Two-mode Dicke model of 50 + 5 qubits with a direct dipole coupling

Qubits with Pauli matrices X, Y, Z form groups of N = 50 and 5, and Σₛ sums over group s. They couple to two untruncated modes through q = a + a†, q′ = b + b† and yₛ = ΣₛXᵢ/√Nₛ. In units of a's quantum,
H = a†a + 4b†b + 0.25Σ₁Zᵢ + 0.75Σ₂Zᵢ + 0.25qy₁ + 0.25qy₂ + 0.4q′y₂ + 0.5y₁y₂.
Enclose the ground energy E over all spin sectors, and ⟨q²⟩.

Bounds are rounded outwards (lower ones down, upper ones up), and product states' energies are rounded up. Gaps come from the printed numbers.

With |A|² = A†A, a†a = |a − a†|²/4 + q²/4 − 1/2, so the commuting coordinates x = (q, q′, y₁, y₂) have the potential xᵀKx/4, with K = [1, 0, 0.5, 0.5; 0, 4, 0, 0.8; 0.5, 0, 0, 1; 0.5, 0.8, 1, 0]. The qubits' splittings are Δ = 0.5, 1.5. If each group were an oscillator (Holstein–Primakoff), the squared frequencies would be the eigenvalues of diag(1, 4, 0.5, 1.5)(K + diag(0, 0, 0.5, 1.5)), so z⁴ − 19.5z³ + 53.9725z² − 24.0125z − 3.48 = 0 and z ≈ −0.114, 0.712, 2.63, 16.3. A negative root means that ⟨X⟩ = 0 is unstable at large N, so there is no estimate. A product state with ⟨X⟩ = 0.507, −0.705, and each mode in its best Gaussian state, gives E ≤ −16.611. Ritz's method on 18240 permutation-symmetric states about ⟨X⟩ = 0 gives E ≤ −16.719, a gain of C ≈ 0.108.

From below, subtract |A|²/4 for one operator A on each mode and each qubit, as if the ground state were a Gaussian in x.
For a: A = (a − a†) + 0.964q − 0.003q′ + 0.354y₁ + 0.205y₂. Its commutator leaves (0.964 − 1)/2 = −0.018.
For b: A = 2(b − b†) − 0.007q + 1.995q′ − 0.035y₁ + 0.321y₂. Its commutator leaves (3.99 − 4)/2 = −0.005.
For a qubit of group 1: A = −icY + 0.763(X − y₁/√50) + (0.207q − 0.01q′ + 0.301y₁ + 0.458y₂)/√50. Its own X has the weight 0.763 + (0.301 − 0.763)/50 = 0.75376, so c = 0.5/0.75376 ≈ 0.66334 makes the commutator supply 0.25Z. In the sum over the group, Σ(X − y/√N)² = N − y² and its cross terms cancel, so the group costs 50(c² + 0.763²)/4 ≤ 12.778.
For a qubit of group 2: A = −icY + 1.457(X − y₂/√5) + (0.157q + 0.123q′ + 0.602y₁ + 1.328y₂)/√5. Its own X has the weight 1.457 + (1.328 − 1.457)/5 = 1.4312, so c = 1.5/1.4312 ≈ 1.0481, and the cost is 5(c² + 1.457²)/4 ≤ 4.027.
Let W's rows be the linear forms in x that end each A. What is left of K is
K + diag(0, 0, 0.763², 1.457²) − WᵀW = [0.003157, −0.000384, 0.001678, 0.001325; −0.000384, 0.004737, −0.000149, 0.001456; 0.001678, −0.000149, 0.002623, 0.001351; 0.001325, 0.001456, 0.001351, 0.004435].
That is positive semidefinite, with the nonzero pivots 0.0032, 0.0047, 0.0017, 0.0031, so E ≥ −0.018 − 0.005 − 12.778 − 4.027 = −16.828.

With more digits, and with parts of W left out:
restriction | lower bound | gap/C | time
no x in the modes' A (adiabatic) | −19.206 | 23 | 20 ms
W diagonal | −18.297 | 15 | 20 ms
no q or q′ in the qubits' A | −16.855 | 1.3 | 20 ms
no y in the modes' A | −17.349 | 5.8 | 20 ms
no restriction | −16.819 | 0.93 | 20 ms

Re-optimized squares give H + 0.05q² ≥ −16.733 and H − 0.05q² ≥ −16.942. Subtracting E ≤ −16.719 and dividing shows −0.28 ≤ ⟨q²⟩ ≤ 4.46 in the ground state, where a's vacuum has 1. The lower end is trivial.

With one thing changed, and C taken afresh in each row:
change | product state's ⟨X⟩ | its energy | oscillator estimate | E | gap/C
mode–qubit couplings × 0.25 | 0.362, −0.606 | −16.379 | unstable | [−16.561, −16.502] | 0.48
× 0.5 | 0.389, −0.63 | −16.413 | unstable | [−16.601, −16.534] | 0.55
× 0.75 | 0.436, −0.666 | −16.481 | unstable | [−16.679, −16.597] | 0.71
× 1.5 | 0.708, −0.743 | −17.318 | unstable | [−17.546, −17.430] | 1.0
× 2 | 0.866, 0.404 | −19.389 | unstable | [−19.829, −19.730] | 0.29
each N × 4 | 0.507, −0.705 | −66.444 | unstable | [−66.654, −66.536] | 1.3
each N × 20 | 0.507, −0.705 | −332.223 | unstable | [−332.434, −332.313] | 1.3